Delsarte–Yudin bounds for 96 particles on the sphere S⁶ with the Riesz repulsion 1/r^(3/2)

N = 96 classical particles lie on the unit sphere in ℝ⁷, and r is the chord between two. The energy E sums 1/r^(3/2) over all 4560 pairs, and E₀ is its minimum.

Bounds are rounded outwards (lower ones down, upper ones up). Gaps come from the printed bounds, and shares of the gap are rounded so that they add up.

With t = x·y = 1 − r²/2, a pair has f(t) = 1/(2 − 2t)^(3/4). The zonal polynomials of S⁶ are P₁ = t, P₂ = (7t² − 1)/6, P₃ = (3t³ − t)/2, P₄ = (33t⁴ − 18t² + 1)/16, P₅ = (143t⁵ − 110t³ + 15t)/48, P₆ = (143t⁶ − 143t⁴ + 33t² − 1)/32, … By the addition theorem, each structure factor S_k = 1 + (1/48) Σ_pairs P_k(t) is a sum of squares. For h = Σ c_k P_k,
E = 4608 c₀ − 48 h(1) + Σ_pairs (f − h) + 48 Σ_(k≥1) c_k S_k,
so E₀ ≥ 4608 c₀ − 48 h(1) if h ≤ f and c₁, c₂, … ≥ 0.

Where should h touch f? The uniform moments are ⟨t^j⟩ = 0, 1/7, 0, 1/21, 0, 5/231, … If S₁ to S_m vanished, a particle's 95 partners would have Σ t^j = 96⟨t^j⟩ − 1 = −1, 89/7, −1, 25/7, −1, 83/77, … up to j = m. Rule m, the Gauss or Radau quadrature for these sums, puts w partners at each root t of a polynomial. As f's derivatives are nonnegative, its Hermite interpolant there is an h ≤ f. Each has c_k ≥ 0, and proves E₀ ≥ 48 Σ w f. The last column is the rule's own 1 + Σ w P_(m+1)(t), which no real configuration can make negative. All entries are calculated from the unrounded t and w.
m | polynomial | t (w) | f(t) | lower bound | S_(m+1)
1 | 95t + 1 | −0.011 (95) | 0.5900 | 2690 | −15
2 | (t + 1)(329t − 41) | −1 (11.42), 0.125 (83.58) | 0.3536, 0.6570 | 2829 | −15
3 | 308t² + 21t − 41 | −0.401 (44.45), 0.332 (50.55) | 0.4619, 0.8050 | 2938.8 | −3.7
4 | (t + 1)(369t² − 40t − 41) | −1 (2.27), −0.284 (51.92), 0.392 (40.81) | 0.3536, 0.4931, 0.8635 | 2958.7 | −3.0
5 | 183t³ + 63t² − 47t − 7 | −0.649 (13.24), −0.134 (49.37), 0.439 (32.39) | 0.4086, 0.5410, 0.9174 | 2968.00 | 0.65
At m = 6 the rule needs w = −1.1 at t = −1. Rule 5 has S₇ = 3.2, S₈ = 1.4, S₉ = −0.67, S₁₀ = 0.90, S₁₁ = 1.6.

For an explicit h of degree 5, round the nodes to −0.65, −0.65, −0.15, −0.15, 0.45, 0.45 (doubled where h is tangent). Calculated unrounded and shown to 5 decimals, f's divided differences are
order 0: 0.40843, 0.40843, 0.53543, 0.53543, 0.93101, 0.93101
order 1: 0.18565, 0.25401, 0.34919, 0.6593, 1.26956
order 2: 0.13672, 0.19037, 0.51684, 1.0171
order 3: 0.1073, 0.29679, 0.83376
order 4: 0.17227, 0.48815
order 5: 0.28717
h = 0.40843 + 0.18565(t + 0.65) + 0.13672(t + 0.65)² + 0.1073(t + 0.65)²(t + 0.15) + 0.17227(t + 0.65)²(t + 0.15)² + 0.28717(t + 0.65)²(t + 0.15)²(t − 0.45)
= 0.59407 + 0.43909t + 0.37304t² + 0.41595t³ + 0.50251t⁴ + 0.28717t⁵
= 0.67129 + 0.62125 P₁ + 0.55469 P₂ + 0.42457 P₃ + 0.24364 P₄ + 0.09639 P₅.
Here f − h = (t + 0.65)²(t + 0.15)²(t − 0.45)² f⁽⁶⁾(ξ)/720 ≥ 0, h(1) = 2.6118 and E₀ ≥ 2967.9.

Rule 5 violates S₉ ≥ 0. Linear programs go further, with h ≤ f proved in interval arithmetic.
degree | k > 5 held at S_k ≈ 0 | nearest shells t (w) with w ≥ 0.01, uncertified | lower bound | next S_k ≤ −0.002 (k ≤ 20) | seconds
9 | 9 | −0.428 (12.5), −0.094 (43.49), 0.444 (31.28) | 2968.53 | – | 0.06

The best of 482 numerical descents has, numerically, 96 inequivalent sites, with t from −0.853 to 0.581. Its verified energy gives 2968.53 ≤ E₀ ≤ 2971.08. Random positions average 3112.5, so the correlation energy (the amount that the upper bound saves) is 141.4. Relative to the correlation energy, the gap is 199% at degree 1, 100% at 2, 23% at 3, 8.8% at 4, 2.2% at 5 and 1.8% at 9.

Of the remaining gap of 2.55, Σ (f − h) supplies 64.0% (all shares are uncertified, and from unrounded values). Here the trial's pairs are assigned to the relaxed optimum's nearest shell in t:
r | partners, relaxed | partners, trial | share of gap
1.054 | 31.3 | 33.02 | 50.9%
1.479 | 43.5 | 37.58 | 8.6%
1.690 | 12.5 | 17.48 | 1.0%
1.848 | 7.73 | 6.92 | 3.5%
The S_k supply 36.0%. Forbidding P_k at degree 9 adds the last column to the relative gap. A 0 means zero within the solvers' tolerance.
k | c_k | relaxed S_k | trial S_k | share of gap | loss
1 | 0.620 | 0 | 5.7×10⁻⁸ | under 0.1% | 677%
2 | 0.552 | 0 | 0.00012 | 0.2% | 177%
3 | 0.420 | 0 | 0.0012 | 0.9% | 84%
4 | 0.241 | 0 | 0.0062 | 2.8% | 19%
5 | 0.0962 | 0 | 0.044 | 8.1% | 6.0%
6 | 0 | 0.91 | 1.4 | 0% | 0
7 | 0 | 2.7 | 2.1 | 0% | 0
8 | 0 | 1.4 | 0.84 | 0% | 0
9 | 0.0188 | 0 | 0.67 | 24.0% | 0.38%

No slack term can exceed the gap, so a ground state has every r ≥ 0.34 (by interval bounds on the last f − h; the trial's least is 0.915) and S₁ ≤ 2.55/(48c₁) ≤ 0.086, or |Σx| ≤ 2.9.